21 free fermions in a polyomino of 16 squares

· A B · · ·
C D E F G H
I J K L · ·
M N O P · ·

A to P are unit squares. Spinless fermions fill the lowest 21 levels λₙ of the continuum −∇² in their union, which has hard walls. Bound each level and the total energy. Which level is sin πx sin πy?

Bounds are rounded outwards (lower ones down, upper ones up). Gaps and percentages come from the printed bounds.

With area 16, the Li–Yau bound on the sum is 2π×21²/16 ≥ 173.1. Cutting the region into rectangles, and freeing each side that isn't entirely wall, lowers every level. A rectangle's levels are π² times the sum of (half-waves/length)² along x and y:

piece | size | hard on | levels/π²
AB | 2×1 | left, right, top | (1/2)² + (1/2)² = 1/2; 1 + (1/2)² = 5/4; too high: (1/2)² + (3/2)² = 5/2
CDEFIJKLMNOP | 4×3 | left, bottom | (1/8)² + (1/6)² = 25/576; (3/8)² + (1/6)² = 97/576; (1/8)² + (1/2)² = 17/64; (3/8)² + (1/2)² = 25/64; (5/8)² + (1/6)² = 241/576; (5/8)² + (1/2)² = 41/64; (1/8)² + (5/6)² = 409/576; (7/8)² + (1/6)² = 457/576; (3/8)² + (5/6)² = 481/576; (7/8)² + (1/2)² = 65/64; (5/8)² + (5/6)² = 625/576; (9/8)² + (1/6)² = 745/576; (1/8)² + (7/6)² = 793/576; (7/8)² + (5/6)² = 841/576; (3/8)² + (7/6)² = 865/576; (9/8)² + (1/2)² = 97/64; (5/8)² + (7/6)² = 1009/576; too high: (11/8)² + (1/6)² = 1105/576
GH | 2×1 | right, bottom, top | (1/4)² + 1 = 17/16; (3/4)² + 1 = 25/16; too high: (5/4)² + 1 = 41/16

Hard partitions raise every level:

piece | size | levels/π²
AB, GH | 2×1 | (1/2)² + 1 = 5/4; 1 + 1 = 2; too high: (3/2)² + 1 = 13/4
CDEFIJKLMNOP | 4×3 | (1/4)² + (1/3)² = 25/144; (1/2)² + (1/3)² = 13/36; (1/4)² + (2/3)² = 73/144; (3/4)² + (1/3)² = 97/144; (1/2)² + (2/3)² = 25/36; (3/4)² + (2/3)² = 145/144; (1/4)² + 1 = 17/16; 1 + (1/3)² = 10/9; (1/2)² + 1 = 5/4; 1 + (2/3)² = 13/9; (3/4)² + 1 = 25/16; (5/4)² + (1/3)² = 241/144; (1/4)² + (4/3)² = 265/144; 1 + 1 = 2; (5/4)² + (2/3)² = 289/144; (1/2)² + (4/3)² = 73/36; (3/4)² + (4/3)² = 337/144; too high: (3/2)² + (1/3)² = 85/36

Crouzeix–Raviart levels μₙ on triangles of diameter at most h give 1/λₙ ≤ 1/μₙ + (0.1893h)² (Liu). This proves λ₂₇ ≥ 26.5, which lets the Lehmann–Goerisch method turn 26 piecewise polynomial Ritz functions into lower bounds. Level by level, there are four lower bounds and two upper ones:

n | ≥ cut | ≥ enclosing 6×4 box | ≥ Liu | ≥ Lehmann | ≤ Ritz | ≤ partitioned
1 | 0.42 | 0.89 | 1.46 | 1.46990 | 1.46991 | 1.72
2 | 1.66 | 1.71 | 3.43 | 3.45506 | 3.45507 | 3.57
3 | 2.62 | 2.74 | 3.74 | 3.76963 | 3.76965 | 5.01
4 | 3.85 | 3.08 | 6.13 | 6.17967 | 6.17969 | 6.65
5 | 4.12 | 3.56 | 6.43 | 6.48402 | 6.48404 | 6.86
6 | 4.93 | 4.93 | 6.90 | 6.95377 | 6.95379 | 9.94
7 | 6.32 | 5.00 | 9.21 | 9.31966 | 9.31969 | 10.49
8 | 7.00 | 5.82 | 10.23 | 10.34583 | 10.34587 | 10.97
9 | 7.83 | 6.64 | 10.77 | 10.87330 | 10.87334 | 12.34
10 | 8.24 | 6.85 | 10.91 | 11.04754 | 11.04758 | 12.34
11 | 10.02 | 7.47 | 11.49 | 11.61375 | 11.61380 | 12.34
12 | 10.48 | 8.01 | 12.99 | 13.15332 | 13.15338 | 14.26
13 | 10.70 | 9.32 | 14.52 | 14.73245 | 14.73253 | 15.43
14 | 12.33 | 9.93 | 14.95 | 15.18742 | 15.18751 | 16.52
15 | 12.76 | 10.14 | 15.49 | 15.72353 | 15.72371 | 18.17
16 | 13.58 | 10.48 | 16.46 | 16.69769 | 16.69809 | 19.74
17 | 14.41 | 10.96 | 16.88 | 17.13543 | 17.13576 | 19.74
18 | 14.82 | 12.33 | 19.04 | 19.39119 | 19.39176 | 19.74
19 | 14.95 | 12.33 | 19.35 | 19.73919 | 19.73922 | 19.81
20 | 15.42 | 12.40 | 19.49 | 19.84735 | 19.84813 | 20.02
21 | 17.28 | 14.05 | 21.20 | 21.61516 | 21.61675 | 23.10

Below, bracketing sums the cut and partitioned columns, and the finer Liu row and the last row sum theirs. The other rows are separate runs. Rows with a polynomial degree use Lehmann–Goerisch and Ritz, on meshes that are plain or graded towards the re-entrant corners. Liu's totals are compared with the last upper bound.

method | size | total ≥ | total ≤ | gap/upper | time
bracketing | 3 and 3 pieces | 193 | 279 | 31% | –
Liu, h = 0.50 | 364 edges | 208.7 | – | 18% | 70 ms
Liu, h = 0.13 | 6064 edges | 251.0 | – | 1.5% | 1.1 s
degree 2 | 109 functions | no bound, as Ritz value 26 is 29.89 | 274.5 | – | 10 ms
degree 3 | 259 functions | 245 | 257 | 4.7% | 40 ms
degree 3, graded | 565 functions | 250.2 | 255.6 | 2.1% | 80 ms
degree 5, graded | 2491 functions | 254.7348 | 254.7393 | 0.0018% | 0.4 s

The function sin πx sin πy vanishes on every grid line, so 2π² = 19.739… is an exact level. Only the enclosure of λ₁₉ contains it, so it is that level, and simple. It has 16 nodal domains, where Courant's theorem allows 19.